Order of two Bloch levels at Γ in a body-centred cubic lattice with space group I4₁32

A particle in the infinite continuum has H = −∇² + V, with

V = −0.1 C₁ + 0.1 C₂
C₁ = sin(x + y) + sin(x − y) + cyclic
C₂ = sin 2x cos y sin z + cyclic

Lengths are in units of a/2π and energies of (2πħ/a)²/2m, for a cube of side a. Reciprocal vectors G = (h, j, l) have integer entries with h + j + l even, and |G|² = h² + j² + l².

At Bloch vector k = (0, 0, 0), sector A is even under (x, y, z) → (−x + π, y, −z), and odd under (y + π/2, −x + π/2, z + 3π/2). Sector B is odd under (z + π/2, −y + π/2, x + 3π/2) and (−x, −y + π, z). Bound their lowest levels, E_A and E_B, and Δ = E_B − E_A. “+ cyclic” adds the two images, under x → y → z → x, of all the terms before it in its sum.

Bounds are rounded outwards (lower ones down, upper ones up). Percentages and bounds on Δ come from the printed numbers.

Term by term V ≥ −(0.1×6 + 0.1×3) = −0.9, and subdividing the cell proves V ≥ v = −0.201.

Sector A has symmetrized waves of kinetic energy 2, 4, 4, …, of which 13 are needed.

function | kinetic energy t | mean square
f₁ = cos x sin z − sin y cos z | 2 | 1/2
f₂ = cos 2x + cos 2y | 4 | 1
f₃ = cos 2z | 4 | 1/2
f₄ = sin 2x cos y sin z − sin x sin 2y cos z | 6 | 1/4
f₅ = cos 2x sin y cos z + cos x cos 2y sin z | 6 | 1/4
f₆ = sin x cos y cos 2z | 6 | 1/8
f₇ = cos 2x cos 2z − cos 2y cos 2z | 8 | 1/2
f₈ = sin 3x cos y + sin x cos 3y | 10 | 1/2
f₉ = cos x sin 3z + sin y cos 3z | 10 | 1/2
f₁₀ = sin 3x cos y cos 2z − sin x cos 3y cos 2z | 14 | 1/4
f₁₁ = sin 2x cos y sin 3z + sin x sin 2y cos 3z | 14 | 1/4
f₁₂ = cos 2x sin y cos 3z − cos x cos 2y sin 3z | 14 | 1/4
f₁₃ = cos x sin y sin 4z | 18 | 1/8

C₁f₁ = (1/2) f₂ − f₃ + f₄ − (1/2) f₇
C₂f₁ = −(1/4) f₁ + (1/4) f₅ − (1/2) f₆ + (1/4) f₈ − (1/4) f₉ − (1/4) f₁₀ − (1/4) f₁₂
Vf₁ = −0.025 f₁ − 0.05 f₂ + 0.1 f₃ − 0.1 f₄ + 0.025 f₅ − 0.05 f₆ + 0.05 f₇ + 0.025 f₈ − 0.025 f₉ − 0.025 f₁₀ − 0.025 f₁₂
C₁f₃ = −f₁ + 2 f₆ + f₉
C₂f₃ = −(1/2) f₄ + (1/2) f₁₁ + (1/2) f₁₃
Vf₃ = 0.1 f₁ − 0.05 f₄ − 0.2 f₆ − 0.1 f₉ + 0.05 f₁₁ + 0.05 f₁₃

So f₁ has energy θ = 2 − 0.025 = 1.975, and squared couplings (after normalization) w₂ = 0.05²×2 = 0.005, w₃ = 0.1² = 0.01, w₄ = 0.1²/2 = 0.005, w₅ = 0.025²/2 = 0.0003125, w₆ = 0.05²/4 = 0.000625, w₇ = 0.05² = 0.0025, w₈ = 0.025² = 0.000625, w₉ = 0.025² = 0.000625, w₁₀ = 0.025²/2 = 0.0003125 and w₁₂ = 0.025²/2 = 0.0003125. Orthogonal to f₁ and f₃, H ≥ t + v ≥ 4 − 0.201 = 3.799. So E = 1.9653 is a lower bound if the Schur complement of H − E on f₁ and f₃ is nonnegative. Each other function lowers that by at most the product of its couplings over t + v − E, which leaves 1/2 × [[a, b], [b, c]], with
a = 0.0097 − 0.005/1.8337 − 0.0059375/3.8337 − 0.0025/5.8337 − 0.00125/7.8337 − 0.000625/11.8337 ≥ 0.00478
c = 2.0347 − 0.01125/3.8337 − 0.01/7.8337 − 0.00125/11.8337 − 0.000625/15.8337 ≥ 2.03034
|b| = |0.1 − 0.005/3.8337 − 0.0025/7.8337| ≤ 0.09838
As a > 0 and ac ≥ b², E_A ≥ 1.9653. From above, f₁ + u f₃ has energy (1.975 + 0.2 u + 4 u²)/(1 + u²), and u = −0.049 gives E_A ≤ 1.9701.

Sector B starts at t = 2, 6, 6, …, of which 15 are needed.

function | t | mean square
g₁ = sin x sin y − cos y cos z | 2 | 1/2
g₂ = cos 2x cos y cos z + sin x sin y cos 2z | 6 | 1/4
g₃ = sin 2x sin y sin z − cos x cos y sin 2z | 6 | 1/4
g₄ = sin x cos 2y cos z | 6 | 1/8
g₅ = cos 2x sin 2y + sin 2y cos 2z | 8 | 1/2
g₆ = sin x sin 3y + cos 3y cos z | 10 | 1/2
g₇ = sin 2x cos 2y sin 2z | 12 | 1/8
g₈ = cos 3x sin 2y sin z + cos x sin 2y sin 3z | 14 | 1/4
g₉ = cos 3x cos y sin 2z + sin 2x sin y sin 3z | 14 | 1/4
g₁₀ = cos 2x cos 3y cos z − sin x sin 3y cos 2z | 14 | 1/4
g₁₁ = sin 2x sin 3y sin z + cos x cos 3y sin 2z | 14 | 1/4
g₁₂ = sin 4y | 16 | 1/2
g₁₃ = cos 2x sin 4y − sin 4y cos 2z | 20 | 1/2
g₁₄ = cos 3x cos 3y sin 2z − sin 2x sin 3y sin 3z | 22 | 1/4
g₁₅ = cos 2x sin 4y cos 2z | 24 | 1/8

C₁g₁ = g₃ − 2 g₄ − (1/2) g₅
C₂g₁ = −(1/4) g₁ − (1/4) g₂ − (1/4) g₆ − (1/2) g₇ − (1/4) g₈ + (1/4) g₁₀
Vg₁ = −0.025 g₁ − 0.025 g₂ − 0.1 g₃ + 0.2 g₄ + 0.05 g₅ − 0.025 g₆ − 0.05 g₇ − 0.025 g₈ + 0.025 g₁₀
C₁g₄ = −(1/2) g₁ − (1/2) g₂ + (1/2) g₆ + (1/2) g₇ − (1/2) g₁₀
C₂g₄ = −(1/8) g₃ − (1/8) g₉ + (1/8) g₁₁ + (1/8) g₁₂ − (1/8) g₁₃ − (1/8) g₁₄ − (1/8) g₁₅
Vg₄ = 0.05 g₁ + 0.05 g₂ − 0.0125 g₃ − 0.05 g₆ − 0.05 g₇ − 0.0125 g₉ + 0.05 g₁₀ + 0.0125 g₁₁ + 0.0125 g₁₂ − 0.0125 g₁₃ − 0.0125 g₁₄ − 0.0125 g₁₅

Here θ = 2 − 0.025 = 1.975, and w₂ = 0.025²/2 = 0.0003125, w₃ = 0.1²/2 = 0.005, w₄ = 0.2²/4 = 0.01, w₅ = 0.05² = 0.0025, w₆ = 0.025² = 0.000625, w₇ = 0.05²/4 = 0.000625, w₈ = 0.025²/2 = 0.0003125 and w₁₀ = 0.025²/2 = 0.0003125. Keeping g₁ and g₄, with E = 1.9705 below 6 − 0.201:
a = 0.0045 − 0.0053125/3.8285 − 0.0025/5.8285 − 0.000625/7.8285 − 0.000625/9.8285 − 0.000625/11.8285 ≥ 0.00248
c = 1.007375 − (17/12800)/3.8285 − 0.0025/7.8285 − 0.000625/9.8285 − (9/6400)/11.8285 − (1/6400)/13.8285 − (1/6400)/17.8285 − (1/12800)/19.8285 − (1/25600)/21.8285 ≥ 1.0065
|b| = |0.05 − 0.00125/7.8285 − 0.000625/9.8285 − 0.000625/11.8285| ≤ 0.04973
As a > 0 and ac ≥ b², E_B ≥ 1.9705. From above, g₁ + u g₄ has energy (1.975 + 0.1 u + 1.5 u²)/(1 + 0.25 u²), and u = −0.05 gives E_B ≤ 1.9726.

So far 0.0004 ≤ Δ ≤ 0.0073, which already puts A lower. Now let P project on a sector's n functions of least kinetic energy, listed above or not. Ritz's upper bound ignores the rest. Schur's lower bound keeps the couplings to them, but lowers V to −0.201 among them. Aronszajn's lowers W = V + 0.201 ≥ 0 to WP(PWP)⁻¹PW, and also bounds the second level, which Temple's inequality needs.

sector | n | Ritz (upper) | Schur | Aronszajn | Temple | (upper − best lower)/splitting | time
A | 1 | 1.9750 | 1.9646 | 1.9652 | 1.9611 | 201% | 6 ms
A | 3 | 1.9677 | 1.9656 | 1.9656 | 1.9630 | 43% | 6 ms
A | 7 | 1.96591 | 1.96575 | 1.96575 | 1.96521 | 3.3% | 4 ms
A | 17 | 1.96575672 | 1.96575635 | 1.96575635 | 1.96575380 | 0.0076% | 5 ms
A | 40 | 1.96575636 | 1.96575635 | 1.96575635 | 1.96575635 | 0.00020% | 11 ms
B | 1 | 1.9750 | 1.9703 | 1.9704 | 1.9698 | 94% | 5 ms
B | 4 | 1.97121 | 1.97062 | 1.97062 | 1.97018 | 12% | 6 ms
B | 9 | 1.970683 | 1.970639 | 1.970640 | 1.970554 | 0.88% | 4 ms
B | 20 | 1.97064086 | 1.97064072 | 1.97064072 | 1.97064019 | 0.0029% | 5 ms

Hence 0.00488436 ≤ Δ ≤ 0.00488451, and A is lower. Among all the levels at this k (uncertified), E_A is shared by bands 5 and 6 and E_B is shared by bands 7 to 9.

First-order perturbation theory gives Δ = 0, missing the splitting. Second order gives 1.975 − 0.015/2 − 0.0059375/4 − 0.0025/6 − 0.00125/8 − 0.000625/12 ≈ 1.965391 for A, which is provably too low, by about 7.5% of |Δ|. For B it gives 1.975 − 0.0153125/4 − 0.0025/6 − 0.000625/8 − 0.000625/10 − 0.000625/12 ≈ 1.970563, which is provably too low, by about 1.6% of |Δ|.

Against E_A ≈ 1.96575636, at n = 7 the Ritz value, 1.96590799, is 0.00015163 too high and the Schur bound, 1.96575301, is 0.00000335 too low. The omitted part of the state has mean kinetic energy 11 and mean potential −0.01 (uncertified), where the bound assumes −0.201. Giving every omitted function the least of their kinetic energies, 10, makes the Schur bound 1.96572836, which multiplies its error by 8.4. Using the floor −0.9 instead makes the Schur bound 1.96573951, which multiplies its error by 5.0.